Bound states of a network with four attractive vertices and four leads

The wires are AB, AC, AD, BE, DE, DF, FG, FH of length 1. Half-infinite leads start at B, D, E and F. A continuous ψ has the energy ∫ψ′² + Σαψ(vertex)², with α = −1 at A, F, G and H; α = 0 at C, D and E; α = 2 at B. Count the levels λ = −κ² below the continuum, and bound them.

Bounds on λ and κ are rounded outwards (lower ones down, upper ones up), and for the supersolution κ coth κℓ is rounded down and κ/sinh κℓ up. Percentages and factors come from the printed bounds, and are rounded up.

For given vertex values, named after the vertices, the least energy is approached with ψ linear on the wires and nearly constant on the leads:

2A² + 4B² + C² + 3D² + 2E² + 2F² − 2AB − 2AC − 2AD − 2BE − 2DE − 2DF − 2FG − 2FH
= (C − A)² + (A − B − D)² + 3(B − D/3 − E/3)² + (5/3)(E − 4D/5)² + (3/5)(D − 5F/3)² + (1/3)(F − 3G − 3H)² − 3(G + H)².

With one negative square, there is exactly one negative level. Only seven squares appear, so there is also a bounded solution at exactly zero energy.

Cutting every wire at its midpoint lowers all levels, and forcing ψ = 0 at a vertex's neighbours raises the lowest. Either way, each attractive vertex is left at the centre of a star, whose κ solves one equation.

vertex | cut star | pinned star
A | κ[3 tanh(κ/2)] = 1, κ ≤ 0.84 | unbound: Σ1/ℓ = 3 ≥ 1
F | κ[1 + 3 tanh(κ/2)] = 1, κ ≤ 0.553 | unbound: Σ1/ℓ = 3 ≥ 1
G, H | κ[tanh(κ/2)] = 1, κ ≤ 1.544 | unbound: Σ1/ℓ = 1 ≥ 1

So λ₁ ≥ −2.39. No pinned star binds, though the network does.

For given vertex values, the least energy plus κ²∫ψ² is a quadratic form. Its matrix Q has the diagonal α + κ×(leads) + Σκ coth κℓ and the off-diagonals −κ/sinh κℓ. At κ = 1.07, (κ coth κℓ, κ/sinh κℓ) is (1.355, 0.832) for ℓ = 1. Rounded down and applied to (3, 1, 2, 5, 2, 22, 52, 52), Q gives

A: 3.065×3 − 0.832×(1 + 2 + 5) = 2.539
B: 5.780×1 − 0.832×(3 + 2) = 1.62
C: 1.355×2 − 0.832×3 = 0.214
D: 5.135×5 − 0.832×(3 + 2 + 22) = 3.211
E: 3.780×2 − 0.832×(1 + 5) = 2.568
F: 4.135×22 − 0.832×(5 + 52 + 52) = 0.282
G: 0.355×52 − 0.832×22 = 0.156
H: 0.355×52 − 0.832×22 = 0.156

Such a positive vector with no negative row (a supersolution) makes Q positive semidefinite, so λ₁ ≥ −1.1449. In general Q has one negative pivot for each level below −κ². Take the pivots from A to H.

At κ = 1.063 they are 3.05, 5.54, 1.11, 4.83, 3.48, 3.97, 0.176, 0.00070, and at 1.062 the negative one is H's −0.0015, so −1.1300 ≤ λ₁ ≤ −1.1278.

Against that upper bound, κ² of the deepest cut star overstates the binding energy by at most a factor of 2.2, and the supersolution, with κ set just above the numerical ground state's, overstates it by at most 1.6%.